A two-dimensional donor in a magnetic field and a parabolic dot, with a flux line: moment bounds

In effective atomic units H = ½(p + A)² + (9/32)r² − 1/r in the continuum plane, with A_φ = r + (1/3)/r and no spin. Enclose E, the lowest level that goes as e^(imφ) with m = −3 and vanishes at the origin.

Bounds are rounded outwards (lower ones down, upper ones up). Gaps and percentages come from the printed numbers.

The radial potential is (32/9)/r² − 1/r − 8/3 + 0.78125r². Without the charge, the lowest radial function is g = r^(8/3) exp(−0.625r²), at 23/12. Write E = 23/12 − b. Then b > 0, and dropping the r² term gives b ≤ 20071/4332.

The true radial function ψ is positive, so μⱼ = ∫rʲgψ dr are moments of a positive measure. Testing the equation against rʲg gives (b + 1.25j)μⱼ₊₁ = μⱼ + ½j(j + 16/3)μⱼ₋₁. From μ₀ = 1,
  μ₁ = 1/b
  μ₂ = (μ₁ + (19/6)μ₀)/(b + 1.25) = (12 + 38b)/[3b(5 + 4b)]
  μ₃ = (μ₂ + (22/3)μ₁)/(b + 2.5) = (244 + 252b)/[3b(5 + 4b)(5 + 2b)]
  μ₄ = (μ₃ + (25/2)μ₂)/(b + 3.75) = (3976 + 11708b + 3800b²)/[3b(5 + 4b)(5 + 2b)(15 + 4b)]
  μ₅ = (μ₄ + (56/3)μ₃)/(b + 5) = (216888 + 301460b + 67848b²)/[9b(5 + 4b)(5 + 2b)(15 + 4b)(5 + b)]
  μ₆ = (μ₅ + (155/6)μ₄)/(b + 6.25) = (7030352 + 20585800b + 9790872b² + 1178000b³)/[9b(5 + 4b)(5 + 2b)(15 + 4b)(5 + b)(25 + 4b)]

So every Hankel determinant of the moments is positive. Each is cleared of positive factors here, and solved within the interval left so far.
  μ₀μ₂ − μ₁²: −15 + 38b² > 0, so b ≥ 0.62828.
  μ₁μ₃ − μ₂²: 735 + 465b − 1505b² − 722b³ > 0, so b ≤ 0.72707.
  3×3, from μ₀ to μ₄: 366750 − 363375b − 3025500b² − 716700b³ + 4661680b⁴ + 3487568b⁵ + 646912b⁶ > 0, so b ≥ 0.66560.
  3×3, from μ₁ to μ₅: 450321750 + 1309116375b + 622251300b² − 1949931750b³ − 3392228840b⁴ − 2115250552b⁵ − 564212720b⁶ − 53786112b⁷ > 0, so b ≤ 0.66956.

To illustrate, take b a little off the final result. At b = 0.66, μ₁ to μ₄ are 1.51515, 2.45121, 4.29187 and 7.92110, and the matrix from μ₀ has pivots 1.00, 0.156 and −0.23. At b = 0.68, μ₁ to μ₅ are 1.47059, 2.40272, 4.14687, 7.71578 and 14.9866, and the matrix from μ₁ has pivots 1.47, 0.221 and −0.71. So both are excluded.

Exact root isolation continues this, with abs(b) taken at the last upper bound:
last moment | degree in b | b ≥ | b ≤ | gap/abs(b) | seconds
μ₂ | 2 | 0.6 | 4.7 | 6.1 | <0.001
μ₃ | 3 | 0.628 | 0.728 | 0.15 | 0.001
μ₄ | 6 | 0.665 | 0.728 | 0.094 | 0.002
μ₅ | 7 | 0.6656 | 0.6696 | 0.0060 | 0.003
μ₆ | 12 | 0.6675 | 0.6696 | 0.0031 | 0.006
μ₇ | 14 | 0.66751 | 0.66772 | 3.1e-4 | 0.008
μ₈ | 20 | 0.667622 | 0.667715 | 1.4e-4 | 0.01
μ₉ | 22 | 0.667622 | 0.667634 | 1.8e-5 | 0.02
μ₁₀ | 30 | 0.6676282 | 0.6676332 | 7.5e-6 | 0.04
μ₁₁ | 33 | 0.66762829 | 0.66762895 | 9.9e-7 | 0.04
So 1.24903771 ≤ E ≤ 1.24903838. First-order theory gives b ≈ √1.25·Γ(19/6)/Γ(11/3) ≈ 0.6535, which understates the binding by 2.1%.